Extended Bose–Hubbard model on the simple orthorhombic lattice at filling 1/2

Each site of the infinite simple orthorhombic lattice holds any number of bosons, n = b†b. A site has 2 a-axis bonds, 2 b-axis bonds and 2 c-axis bonds.
H = −Σ_a-axis K_ij − 2 Σ_b-axis K_ij − 3 Σ_c-axis K_ij + 3 Σ_a-axis n_i n_j + 6 Σ_b-axis n_i n_j + 9 Σ_c-axis n_i n_j + Σ u_i, with K_ij = b_i†b_j + h.c. and u = 15n(n − 1).
Bound e, the lowest energy per site at mean density ⟨n⟩ = 1/2.

Bounds and percentage ranges are rounded outwards (lower ends down, upper ends up). Gaps and other percentages come from the printed numbers.

Anderson's bound writes H as a sum of overlapping cluster Hamiltonians h, each at least its lowest level. Single bonds need no chemical potential here. Each h conserves N = Σ n, so small N can be diagonalized (levels at or near the minimum are rounded down, to certified floors). For the tail of large N, h is bounded by a sum of one-site floors, since ±K_ij ≤ n_i + n_j, and n_i n_j ≥ 0.
An a-axis bond has h = −K₁₂ + 3n₁n₂ + (1/12)(u₁ + u₂). On |1, 1⟩, |2, 0⟩ (symmetrized) it is [3, −2; −2, 5/2]. For N = 0…2 the lowest levels are 0, −1.0001, 0.734. For whole n the floor is 1.25n² − 2.25n ≥ n − 2 on each end, so h ≥ N − 4, which is at least −1 from N = 3 on.
A b-axis bond has 2 times the h of an a-axis bond.
A c-axis bond has 3 times the h of an a-axis bond.
So e ≥ −1.0001 − 2.0002 − 3.0003 ≥ −6.001.

For the star of bonds around a site, let h be 0.62u − 5.27n at the centre, plus the mean of 0.07u − 1.14n − K + 3n n_centre over its 2 a-axis neighbours, plus the mean of 0.13u − 1.9n − 2K + 6n n_centre over its 2 b-axis neighbours, plus the mean of 0.18u − 2.43n − 3K + 9n n_centre over its 2 c-axis neighbours. For N = 0…9 the lowest levels are 0, −6.553, −6.645, −6.605, −6.59, −6.622, −6.6692, −6.263, −5.645, −4.82, and none is below −3.710 from there to N = 21. For whole n the floor is 9.3n² − 20.57n ≥ 3n − 14.27 on the centre, 0.525n² − 1.595n ≥ 3n − 9.98 on each of 2 tips, 0.975n² − 2.925n ≥ 3n − 9 on each of 2 tips and 1.35n² − 4.065n ≥ 3n − 9.045 on each of 2 tips, so h ≥ 3N − 70.32, which is at least −4.32 from N = 22 on. The stars add up to H with u replaced by u − 10.74n, so e ≥ 5.37 − 6.6692 ≥ −1.300.

Trial states bound e from above. The best Gutzwiller product of one-site states that was found has probabilities P(0), P(1), … ≈ 0.954, 0.046, <0.001, … with |⟨b⟩| = 0.22 on 1 of 2 sites, and 0.070, 0.907, 0.023, <0.001, … with |⟨b⟩| = 0.46 on 1 of 2 sites. From its unrounded amplitudes, on-site energy 0.3539, neighbours' interaction 0.8005 and hopping −1.1826 give e ≤ −0.028. Products of clusters of 2 sites, holding 1/2 of the c-axis bonds, give −0.201. Those of 4 sites, holding 3/4 of the c-axis bonds, give −0.294.

In the table, a cluster's bonds first have equal weights within a class, each with its share of its ends. Then each u, n, K_ij and n_i n_j gets its own weight. The chemical potential is optimized for every entry. Sectors up to the listed N are certified one by one, on symmetric states, which hold the lowest level by Perron–Frobenius. Gaps from the reweighted bounds to −0.294 are relative to T = 2.01, the size of the hopping energy in the cluster product.
clusters | sites | N ≤ | states in the largest sector | e ≥ (equal) | e ≥ (reweighted) | gap | seconds
bonds | 2, 2, 2 | 24 | 13 | −6.001 | −6.001 | 284% | 0.4
4-rings | 4, 4, 4 | 6 | 24 | −3.476 | −3.069 | 138% | 0.2
stars | 7 | 21 | 52052 | −1.491 | −1.284 | 49% | 49

Once averaged over the lattice's symmetries, a state has the same ⟨n⟩, ⟨u⟩ and ⟨K⟩ throughout each class, and reweighting exploits that. The optimum of the equally weighted stars has these uncertified averages:
part | averages | its best share of the class's u or K
α: 1 site of degree 6 | ⟨n⟩ = 0.77, ⟨u⟩ = 2.07 | 0.61
β: 2 sites of degree 1 | ⟨n⟩ = 0.13, ⟨u⟩ = 0.02 | 0.07
γ: 2 sites of degree 1 | ⟨n⟩ = 0.21, ⟨u⟩ = 0.11 | 0.13
δ: 2 sites of degree 1 | ⟨n⟩ = 0.28, ⟨u⟩ = 0.24 | 0.19
2 a-axis bonds α–β | ⟨K⟩ = 0.53 | 1.00
2 b-axis bonds α–γ | ⟨K⟩ = 0.73 | 1.00
2 c-axis bonds α–δ | ⟨K⟩ = 0.88 | 1.00
After reweighting, ⟨u⟩ = 0.71 on sites, ⟨K⟩ = 0.52 on a-axis bonds, ⟨K⟩ = 0.63 on b-axis bonds and ⟨K⟩ = 0.73 on c-axis bonds. Leaving the weights of n or of u unoptimized gives −1.305 or −1.320. With all weights free, also making equivalent sites agree on every P(n) up to n = 4 gives −1.283. At the reweighted optimum (−1.284) the 7-site cluster has N = 2 and 6 with weights 0.63 and 0.37, and P(n) ≈ 0.524, 0.453, 0.023, <0.001, … on a site of degree 6, against 0.514, 0.472, 0.014, <0.001, … in the cluster product. Thus −1.283 ≤ e ≤ −0.294, and the Gutzwiller bound is too high by 13% to 63% of T.

With the hopping scaled by s, using reweighted 4-rings:
s | e ≥ | Gutzwiller e ≤ | its largest |⟨b⟩|
1/4 | −0.245 | 0.001 | <0.01
1/2 | −0.921 | 0.001 | <0.01
3/4 | −1.902 | 0.001 | 0
5/4 | −4.346 | −0.936 | 0.66
3/2 | −5.690 | −2.270 | 0.67
2 | −8.488 | −5.025 | 0.68
As e is concave in s, the true hopping energy at s = 1 is at least (−8.488 + 0.294)/1 = −8.194 and at most (−0.294 + 0.245)/0.75 < −0.065.